Sums of squares for the gap of a qutrit chain with a matrix-product ground state

On an infinite chain with the states |0⟩, |1⟩, |2⟩, Ω has amplitudes ⋯A(s₁)A(s₂)⋯, where
A(0) = [[0,0,0], [0,0,2], [1,0,0]]
A(1) = [[0,0,2], [0,0,0], [0,−1,0]]
A(2) = [[2,0,0], [0,−1,0], [0,0,0]]
In H = Σhᵢ, each h projects 3 adjacent sites on the kernel of their density matrix in Ω. Bound the bulk gap Δ.

All bounds are rounded outwards (lower ones down, upper ones up). The percentage width comes from the printed bounds, as does the percentage after “at least”, which is rounded down.

The entries of A(s₁)A(s₂)A(s₃) give the 3-site states that occur in Ω:
(1,1): 4|102⟩ + 4|210⟩ + 8|222⟩
(1,2): 2|112⟩ − 4|211⟩
(1,3): 4|101⟩ − 4|110⟩ + 8|221⟩
(2,1): 4|002⟩ − 2|200⟩
(2,2): 2|012⟩ + 2|201⟩ − |222⟩
(2,3): 4|001⟩ − 4|010⟩ + 2|220⟩
(3,1): 2|010⟩ + 4|022⟩ − 2|100⟩
(3,2): −2|011⟩ + 2|101⟩ − |122⟩
(3,3): 4|021⟩ + 2|120⟩
They span 9 of 27 dimensions. Products of length 2 span all 3×3 matrices and 3 sites have exactly 9 zero-energy states. So on any longer stretch those differ only by their end indices, and Ω is the infinite chain's only one. The range of h, split into the parts P that it does not mix, is the orthogonal complement, spanned by these orthogonal vectors (squared norms in brackets):
P₁: φ₁ = |000⟩ (1); φ₂ = |020⟩ (1); φ₃ = |111⟩ (1); φ₄ = |121⟩ (1); φ₅ = |202⟩ (1); φ₆ = |212⟩ (1)
P₂: φ₇ = |001⟩ + |010⟩ + |100⟩ (3); φ₈ = |010⟩ − |022⟩ − |100⟩ + 2|220⟩ (7); φ₉ = 14|001⟩ + 5|010⟩ − 12|022⟩ − 19|100⟩ − 18|220⟩ (1050)
P₃: φ₁₀ = |002⟩ + 2|200⟩ (5)
P₄: φ₁₁ = |011⟩ + |101⟩ + |110⟩ (3); φ₁₂ = |101⟩ − |110⟩ + 2|122⟩ − |221⟩ (7); φ₁₃ = 14|011⟩ + 5|101⟩ − 19|110⟩ − 18|122⟩ − 12|221⟩ (1050)
P₅: φ₁₄ = |012⟩ − |201⟩ (2); φ₁₅ = |102⟩ − |210⟩ (2); φ₁₆ = |012⟩ − 4|102⟩ + |201⟩ − 4|210⟩ + 4|222⟩ (50)
P₆: φ₁₇ = |021⟩ − 2|120⟩ (5)
P₇: φ₁₈ = 2|112⟩ + |211⟩ (5)

The transfer map E(X) = ΣA(s)XA(s)ᵀ is [[4,0,4], [0,1,4], [1,1,0]] on X₁₁,X₂₂,X₃₃, −2 on X₁₂ (likewise transposed) and [[0,−2], [2,0]] on X₁₃,X₃₂ (likewise transposed). From (x + 2)³(x − 2)(x − 5)(x² + 4)² = 0 its top eigenvalue is λ = 5, with left eigenvector L = diag(4, 1, 4) and right R = diag(4, 1, 1). The next in modulus is 2, so the correlation length is 1.09.

Upper bound. Superpose, with phases zˣ = e^(ikx), the states in which site x has B in place of A, where B(0) = 2e₁₃, B(1) = 0, B(2) = −e₁₂ in matrix units eᵢⱼ. A term of H feels only the copies with B under it, and each φ with N ≠ 0 contributes:
φ | N = ⟨φ|BAA + zABA + z²AAB⟩ | tr(N†LNR)/‖φ‖²
φ₁ | 4z²e₂₃ + 2ze₃₁ | 80
φ₂ | (−2z+4z²)e₃₃ | 80 − 64 cos k
φ₇ | 4z²e₁₃ − 2ze₃₂ | 80/3
φ₈ | (−8z+12z²)e₁₃ + (−z+2z²)e₃₂ | 852/7 − 112 cos k
φ₉ | (72z−220z²)e₁₃ + (−40z+24z²)e₃₂ | 22304/105 − 128 cos k
φ₁₀ | 8ze₁₁ − 2z²e₂₂ | 1028/5
φ₁₄ | 4ze₁₂ | 32
φ₁₅ | −2z²e₁₂ | 8
φ₁₆ | (4z−8z²)e₁₂ | 32/5 − (128/25) cos k
The sum 3864/5 − (7728/25) cos k, over λ³tr(LR) = 2625, is the energy per site: 1288/3125 at k = π. Copies 0,1,2,3 sites apart overlap by 4/21, −8/105, 16/525, −32/2625, and the Fourier sum of all overlaps is the squared norm per site, 4/9. So Δ ≤ 0.928. The single mode Σₓe^(ikx)(Oₓ − ⟨O⟩)Ω with O = |0⟩⟨1| and k = π gives 738/575. Optimizing B on 1, 2, 3, 4 sites (18, 54, 162, 486 parameters, 2 s) gives Δ ≤ 2898/3125, 0.911, 0.904, 0.901 at k = 0.

A short certificate, checked exactly, is M = 0.5{h₁,h₂} + 0.5{h₂,h₃} + {h₁,h₃} + ΣᵢΣ_P aᵢ(P) Pᵢ ≥ 0, where h = ΣP:
P | a₁, a₂, a₃ | 1 − Σa
P₁ | 0.28, 0.18, 0.28 | 0.26
P₂ | 0.45, 0.1, 0.19 | 0.26
P₃ | 0.4, 0.55, −0.21 | 0.26
P₄ | 0.2, 0.1, 0.44 | 0.26
P₅ | 0.33, 0.05, 0.36 | 0.26
P₆ | 0.3, 0.15, 0.29 | 0.26
P₇ | −0.2, 0.55, 0.39 | 0.26
The anticommutators have total weight 1 at each distance up to 2, as in H², and farther terms commute and have products ≥ 0. So the translates of M add up to at most H² − 0.26H, and Δ ≥ 0.26.

Lower bounds. Let εₘ be the least nonzero level of m consecutive terms with open ends. Terms more than 2 apart commute, so their products are ≥ 0, and ‖h‖ ≤ 1. Squaring the block and adding its translates, as Knabe did, then gives Δ ≥ (mεₘ − 2²)/(m − 2), which no length below makes positive. More flexibly, a semidefinite program makes Σᵢⱼhᵢhⱼ/(m − |i − j|) − γΣhᵢ/m + Y⊗1 − 1⊗Y ≥ 0 on the block, where Y acts on the excited states of m − 1 terms, within each class of strings that they connect. Over all translates Y cancels and only distant products are missing, so H² ≥ γH and Δ ≥ γ.
m | largest matrix | εₘ ≥ | unknowns in Y | γ | seconds
3 | 31 | 33/50 | 270 | 0.487 | 0.2
4 | 93 | 0.6504 | 2211 | 0.748 | 4
5 | 213 | 0.6821 | – | not run | 0.2

What mattered at m = 3. Each version of that inequality is limited by a worst block state (uncertified), whose products at distance 0, 1, … add up to about the best γ, in units of its energy. With Y = 0 it has 49, 2, 49% of its energy on successive terms (averaged over degenerate states), whereas Y forces equal shares.
version | % of its energy in the leading parts of h | products by distance | γ
Y = 0 | P₂: 25, P₄: 25, P₅: 21, P₁: 17, the rest: 12 | 1.0000, 0.0002, −0.9271 | 0.0730
full | P₂: 32, P₄: 32, P₅: 17, P₁: 9, the rest: 10 | 1.000, −0.002, −0.510 | 0.487
The best trial state puts <1, 33, 4, 33, 11, 15, 4% of its energy in P₁, P₂, P₃, P₄, P₅, P₆, P₇.

So 0.748 ≤ Δ ≤ 0.901, a width of 17% of the upper bound. The level ε₅ ≤ 0.6822, with 22, 18, 20, 18, 22% of its energy on successive terms (averaged over its degenerate states), lies at least 8.7% below Δ: the ends put it inside the bulk gap. A ring of 9 sites has gap 0.884 (uncertified).